Three-index conditions on a few orbitals: H₂CBCH₂, (7e, 8o)

The model geometry is D2, with these bond lengths in Å: each B–C 1.44; C1–H1, C1–H2, C2–H3, C2–H4 1.09. Angles: C1–B–C2 180°, H1–C1–B 122°. Dihedrals: H1–C1–C2–H3 29°, H2–C1–C2–H3 −151°. H is the Coulomb Hamiltonian of 7 electrons in the 8 natural orbitals of a ²B₂ CASSCF/cc-pVDZ solution, with 7 inner orbitals (3 a, 2 b₁, 1 b₂, 1 b₃) kept full. This finite model is defined by its integrals in double precision, and its lower bounds say nothing about the continuum.

Orbitals (D2 labels; main atomic weights):
1 (a): σ(B–C); C 2p 44%, B 2s 40%
2 (b₁): σ(B–C); B 2p 44%, C 2p 41%
3 (b₃): π(B–C); C 2p 56%, B 2p 44%
4 (b₂): nonbonding; C 2p 91%
5 (b₃): π*(B–C); B 2p 56%, C 2p 44%
6 (a): σ*(B–C); B 2s 57%, C 2p 21%
7 (b₂): nonbonding; B 2p 69%, H 1s 9%, non-valence 13%
8 (b₁): σ*(B–C); B 2p 48%, C 2s 25%

The determinant Φ with occupations |22210000⟩ and unpaired spins up lies at −102.6500 hartree. E is H's lowest doublet eigenvalue, in millihartree (mEh) from there, and −E will be called the correlation energy. On which orbitals must T1 and T2′ be imposed to mend the DQG lower bound?

Energy bounds are rounded outwards (lower ones down, upper ones up). The gaps and percentages that follow come from the printed numbers.

⟨H⟩ is linear in the one- and two-electron density matrices (the moments), so its minimum under conditions that every state obeys is a lower bound, here certified in interval arithmetic. The minimizing moments are called the optimum. With annihilators a, occupations n = a†a and their total N, ⟨B†B⟩ ≥ 0 for any linear combination B of monomials aa (D), a†a† (Q) or a†a (G). For aaa (T1) or a†aa (T2), the three-electron terms cancel in ⟨B†B + BB†⟩ ≥ 0. T2′ is ⟨B†B + CC†⟩ ≥ 0, where C is of type a†aa and B adds single annihilators to it. With S_z = S = 1/2, the sum rules are ⟨X(N↑ − 4)⟩ = ⟨X(N↓ − 3)⟩ = ⟨XS₊⟩ = 0 for X = 1 or a†a.

Full CI (588 ²B₂ functions) gives a state Ψ with the leading weights |22210000⟩ 0.918, |22111000⟩ 0.034, |22012000⟩ 0.0094, |12111100⟩ 0.0050, |22020010⟩ 0.0045, |21120100⟩ 0.0044 and occupations 1.982, 1.979, 1.916, 1.002, 0.069, 0.026, 0.016, 0.010. Ψ proves E ≤ −87.653 and is numerically exact, so a lower bound's gap to that is its own slack. DQG gives E ≥ −100.73 in 0.6 s, a gap of 13.077 mEh, or 15% of the correlation energy.

Restricted to k orbitals, T1 and T2′ are matrices with one row for each operator, or C(2k,3) + 2k C(2k,2) + 2k rows. The DQG optimum, with (uncertified) occupations 1.975, 1.975, 1.896, 1.009, 0.075, 0.032, 0.026, 0.012, violates them by over 10⁻⁵ on 6 of the 28 pairs, 35 of the 56 triples and 66 of the 70 quadruples of orbitals. An eigenvalue is the least value of a condition's mean square over B with coefficients of norm 1. Each line below adds the conditions on one of the most violated sets to DQG, or on all sets of a size at once, as separate matrices.
orbitals | rows | lowest eigenvalue | E ≥ | DQG gap closed
{1,3} | 32 | −0.0020 | −100.70 | 0.2%
{6,7} | 32 | −0.0015 | −100.72 | 0.1%
{1,6,7} | 116 | −0.0032 | −100.60 | 1.0%
{1,2,6} | 116 | −0.0028 | −100.63 | 0.8%
{2,6,7} | 116 | −0.0023 | −100.71 | 0.2%
{1,2,6,8} | 288 | −0.0061 | −99.20 | 12%
{1,4,6,7} | 288 | −0.0054 | −100.01 | 5.5%
{1,3,5,6} | 288 | −0.0051 | −99.95 | 6.0%
{1,2,4,7} | 288 | −0.0051 | −100.43 | 2.3%
all pairs | 896 | – | −100.68 | 0.4%
all triples | 6496 | – | −100.04 | 5.3%

Now grow the best of those quadruples, 1, 2 [σ(B–C)] and 6, 8 [σ*(B–C)], by adding each time the orbital that exposes the lowest eigenvalue. The DQG optimum violates T1 on the set. Take B₁ = a₂↓a₂↑a₁↓ and B₂ = a₆↓a₆↑a₁↓ (braces are anticommutators).
rounded mean of | Ψ | DQG
{B₁†, B₁} = n₁↓n₂↑n₂↓ + (1−n₁↓)(1−n₂↑)(1−n₂↓) = 1 − n₁↓ − n₂↑ − n₂↓ + n₁↓n₂↑ + n₁↓n₂↓ + n₂↑n₂↓ | 0.9750 | 0.9816
{B₂†, B₂} = n₁↓n₆↑n₆↓ + (1−n₁↓)(1−n₆↑)(1−n₆↓) | 0.0049 | 0.0004
{B₁†, B₂} = [n₁↓ + (1−n₁↓)]a†₂↑a†₂↓a₆↓a₆↑ = a†₂↑a†₂↓a₆↓a₆↑ | −0.0444 | −0.0558
In the last column the cross term's size exceeds the Cauchy–Schwarz limit √(0.9816×0.0004) = 0.0198. For B = B₁ + 12B₂, ⟨B†B + BB†⟩ = 0.9816 + 144×0.0004 − 24×0.0558 = −0.3000, against 0.6150 in Ψ.
The DQG optimum violates T2′ on the set. Take B₁ = a†₆↓a₈↓a₁↑ and B₂ = a†₁↓a₂↓a₁↑.
rounded mean of | Ψ | DQG
{B₁†, B₁} = n₁↑(1−n₆↓)n₈↓ + (1−n₁↑)n₆↓(1−n₈↓) = n₆↓ − n₁↑n₆↓ + n₁↑n₈↓ − n₆↓n₈↓ | 0.0067 | 0.0100
{B₂†, B₂} = n₁↑(1−n₁↓)n₂↓ + (1−n₁↑)n₁↓(1−n₂↓) | 0.0074 | 0.0000
{B₁†, B₂} = [n₁↑ + (1−n₁↑)]a†₁↓a†₈↓a₆↓a₂↓ = a†₁↓a†₈↓a₆↓a₂↓ | −0.0040 | −0.0040
In the last column B₂ has a mean square of about zero, which by Cauchy–Schwarz leaves no room for such a cross term. For B = B₁ + 2B₂, ⟨B†B + BB†⟩ = 0.0100 + 4×0.0000 − 4×0.0040 = −0.0060, against 0.0203 in Ψ. With 288 rows on {1,2,6,8} (0.7 s), E ≥ −99.20: 12% of the DQG gap is closed.

Adding orbital 3, 4, 5 or 7 would expose an eigenvalue of −0.0021, −0.0023, −0.0018 or −0.0019, so 4 [nonbonding] is next. The previous optimum violates T1 on the enlarged set. Take B₁ = a₈↑a₄↓a₁↑ and B₂ = a₆↑a₄↓a₂↑.
rounded mean of | Ψ | optimum
{B₁†, B₁} = n₁↑n₄↓n₈↑ + (1−n₁↑)(1−n₄↓)(1−n₈↑) = 1 − n₁↑ − n₄↓ − n₈↑ + n₁↑n₄↓ + n₁↑n₈↑ + n₄↓n₈↑ | 0.0070 | 0.0065
{B₂†, B₂} = n₂↑n₄↓n₆↑ + (1−n₂↑)(1−n₄↓)(1−n₆↑) | 0.0039 | 0.0019
{B₁†, B₂} = [n₄↓ + (1−n₄↓)]a†₁↑a†₈↑a₆↑a₂↑ = a†₁↑a†₈↑a₆↑a₂↑ | −0.0037 | −0.0040
In the last column the cross term's size exceeds the Cauchy–Schwarz limit √(0.0065×0.0019) = 0.0035. For B = B₁ + 2B₂, ⟨B†B + BB†⟩ = 0.0065 + 4×0.0019 − 4×0.0040 = −0.0019, against 0.0078 in Ψ.
The previous optimum violates T2′ on the enlarged set. Take B₁ = a†₄↑a₄↓a₁↓ and B₂ = a†₁↑a₆↓a₁↓.
rounded mean of | Ψ | optimum
{B₁†, B₁} = n₁↓(1−n₄↑)n₄↓ + (1−n₁↓)n₄↑(1−n₄↓) = n₄↑ − n₁↓n₄↑ + n₁↓n₄↓ − n₄↑n₄↓ | 0.0302 | 0.0294
{B₂†, B₂} = (1−n₁↑)n₁↓n₆↓ + n₁↑(1−n₁↓)(1−n₆↓) | 0.0040 | 0.0018
{B₁†, B₂} = −[n₁↓ + (1−n₁↓)]a†₁↑a†₄↓a₆↓a₄↑ = −a†₁↑a†₄↓a₆↓a₄↑ | 0.0056 | 0.0085
In the last column the cross term's size exceeds the Cauchy–Schwarz limit √(0.0294×0.0018) = 0.0073. For B = B₁ − 3B₂, ⟨B†B + BB†⟩ = 0.0294 + 9×0.0018 − 6×0.0085 = −0.0054, against 0.0326 in Ψ. With 580 rows on {1,2,4,6,8} (0.9 s), E ≥ −98.87: 14% of the DQG gap is closed.

Adding orbital 3, 5 or 7 would expose an eigenvalue of −0.0037, −0.0034 or −0.0047, so 7 [nonbonding] is next. The previous optimum violates T1 on the enlarged set. Take B₁ = a₂↓a₂↑a₁↓, B₂ = a₇↓a₇↑a₁↓ and B₃ = a₆↓a₆↑a₁↓.
rounded mean of | Ψ | optimum
{B₁†, B₁} = n₁↓n₂↑n₂↓ + (1−n₁↓)(1−n₂↑)(1−n₂↓) = 1 − n₁↓ − n₂↑ − n₂↓ + n₁↓n₂↑ + n₁↓n₂↓ + n₂↑n₂↓ | 0.9750 | 0.9760
{B₂†, B₂} = n₁↓n₇↑n₇↓ + (1−n₁↓)(1−n₇↑)(1−n₇↓) | 0.0075 | 0.0045
{B₃†, B₃} = n₁↓n₆↑n₆↓ + (1−n₁↓)(1−n₆↑)(1−n₆↓) | 0.0049 | 0.0032
{B₁†, B₂} = [n₁↓ + (1−n₁↓)]a†₂↑a†₂↓a₇↓a₇↑ = a†₂↑a†₂↓a₇↓a₇↑ | −0.0082 | −0.0202
{B₁†, B₃} = [n₁↓ + (1−n₁↓)]a†₂↑a†₂↓a₆↓a₆↑ = a†₂↑a†₂↓a₆↓a₆↑ | −0.0444 | −0.0529
{B₂†, B₃} = [n₁↓ + (1−n₁↓)]a†₇↑a†₇↓a₆↓a₆↑ = a†₇↑a†₇↓a₆↓a₆↑ | 0.0021 | 0.0040
For B = B₁ − 8B₂ + 15B₃, the last column gives ⟨B†B + BB†⟩ = 0.9760 + 64×0.0045 + 225×0.0032 + 16×0.0202 − 30×0.0529 − 240×0.0040 = −0.2398, against 0.8527 in Ψ.
The previous optimum violates T2′ on the enlarged set. Take B₁ = a†₁↓a₇↓a₄↑ and B₂ = a†₁↓a₄↓a₄↑.
rounded mean of | Ψ | optimum
{B₁†, B₁} = (1−n₁↓)n₄↑n₇↓ + n₁↓(1−n₄↑)(1−n₇↓) = n₁↓ − n₁↓n₄↑ − n₁↓n₇↓ + n₄↑n₇↓ | 0.0295 | 0.0293
{B₂†, B₂} = (1−n₁↓)n₄↑n₄↓ + n₁↓(1−n₄↑)(1−n₄↓) | 0.0072 | 0.0026
{B₁†, B₂} = [(1−n₁↓)n₄↑ − n₁↓(1−n₄↑)]a†₇↓a₄↓ = −(n₁↓ − n₄↑)a†₇↓a₄↓ | −0.0065 | −0.0102
In the last column the cross term's size exceeds the Cauchy–Schwarz limit √(0.0293×0.0026) = 0.0087. For B = B₁ + 3B₂, ⟨B†B + BB†⟩ = 0.0293 + 9×0.0026 − 6×0.0102 = −0.0085, against 0.0553 in Ψ. With 1,024 rows on {1,2,4,6,7,8} (1.3 s), E ≥ −97.46: 25% of the DQG gap is closed.

Adding orbital 3 or 5 would expose an eigenvalue of −0.0066 or −0.0046, so 3 [π(B–C)] is next. With 1,652 rows on {1,2,3,4,6,7,8} (2.9 s), E ≥ −94.53: 47% of the DQG gap is closed.

Orbital 5 [π*(B–C)] comes last. With 2,496 rows on {1,2,3,4,5,6,7,8} (8.9 s), E ≥ −88.021: 97% of the DQG gap is closed, and 0.368 mEh (0.42% of the correlation energy) is left.